Is there a gap in a qutrit chain with the moves 001 ↔ 100 and 021 ↔ 201?

Each site of an infinite chain has the states |0⟩, |1⟩, |2⟩, and H = Σhᵢ, where hᵢ acts on 3 consecutive sites as P₁ + P₂, with orthogonal projectors on
P₁: 3|001⟩ − 2|100⟩
P₂: 2|021⟩ − 3|201⟩
Bound Δ, the infimum of the positive spectrum over all finite defects and domain walls between zero-energy states.

All bounds are rounded outwards (lower ones down, upper ones up). The percentage width comes from the printed bounds, as does the factor after “at least”, which is rounded down.

The moves conserve the counts N(1) and N(2). Up to period 3, the repeating patterns on which no term acts are 0, 1, 2, 01, 02, 12, 002, 011, 022, 112 and 122.

Upper bounds. H maps a finite defect in such patterns only to other shapes and positions of it, and any positive level among these is at least Δ (z is the Bloch phase per step, tried at ±1). A search of hundreds of defects for low levels gave these examples:
- …000 2 111… and …000 20 111… form a closed class, which stays in place. On it 13H = [[4,−6], [−6,9]]. Here there is 1 zero mode, and the next level is 1.
- …222 0012 111…, …222 1002 111… and …222 1020 111… form a closed class, which stays in place. On it 13H = [[9,−6,0], [−6,8,−6], [0,−6,9]]. Here there is 1 zero mode, and the next level is 9/13.
- …000 1 000… only hops, in steps of 2. On it 13H = 13 − 6z − 6z⁻¹. At z = 1 this is 1/13.

On 4 sites, h₁+h₂ splits the strings on which it acts into connected classes:
0001 0100 (and 9 more with this spectrum): [[9,−6], [−6,4]]/13, eigenvalues 0, 1
0011 1001 1100: [[9,−6,0], [−6,13,−6], [0,−6,4]]/13, eigenvalues 0, 7/13, 19/13

On 5 sites, h₁+h₂+h₃ has these classes:
00001 00100 10000 (and 5 more with this spectrum): [[9,−6,0], [−6,13,−6], [0,−6,4]]/13, eigenvalues 0, 7/13, 19/13
00010 01000 (and 33 more with this spectrum): [[9,−6], [−6,4]]/13, eigenvalues 0, 1
00111 10011 11001 11100: [[9,−6,0,0], [−6,13,−6,0], [0,−6,13,−6], [0,0,−6,4]]/13, characteristic polynomial x(x − 1)(169x² − 338x + 97), eigenvalues 0, (13 − 6√2)/13, 1, (13 + 6√2)/13
00121 10021 10201: [[9,−6,0], [−6,8,−6], [0,−6,9]]/13, eigenvalues 0, 9/13, 17/13
02001 02100 20001 20100: [[9,−6,0,0], [−6,8,0,−6], [0,0,9,−6], [0,−6,−6,13]]/13, characteristic polynomial x(x − 1)(13x² − 26x + 9), eigenvalues 0, (13 − 2√13)/13, 1, (13 + 2√13)/13

Lower bounds. Let εₘ be the least nonzero level of m consecutive terms with open ends. Terms more than 2 apart commute, so their products are ≥ 0, and ‖h‖ ≤ 1. Squaring the block and adding its translates, as Knabe did, then gives Δ ≥ (mεₘ − 2²)/(m − 2), which no length below makes positive. More flexibly, a semidefinite program makes Σᵢⱼhᵢhⱼ/(m − |i − j|) − γΣhᵢ/m + Y⊗1 − 1⊗Y ≥ 0 on the block, where Y acts on the excited states of m − 1 terms, within each class of strings that they connect. Over all translates Y cancels and only distant products are missing, so H² ≥ γH and Δ ≥ γ.
m | largest matrix | εₘ ≥ | in the class of | unknowns in Y | γ | seconds
3 | 4 | 0.3472 | 00111 | 13 | 0.0769230 | 0.2
4 | 6 | 0.2532 | 001111 | – | not run | 0.03
5 | 10 | 0.2005 | 0011111 | – | not run | 0.07
6 | 15 | 0.1683 | 00111111 | – | not run | 0.2

What mattered at m = 3. Each version of that inequality is limited by a worst block state (uncertified), whose products at distance 0, 1, … add up to about the best γ, in units of its energy. With Y = 0 it has 50, ≈0, 50% of its energy on successive terms, whereas Y forces equal shares.
version | % of its energy in the leading parts of h | products by distance | γ
Y = 0 | P₁: 50, P₂: 50 | 1.000, ≈0, −1.664 | none
full | P₁: 100 | 1.0000, −0.2646, −0.6585 | 0.0769230

So 0.0769230 ≤ Δ ≤ 1/13, a width of under 0.001% of the upper bound. The level ε₆ exceeds Δ by a factor of at least 2.1.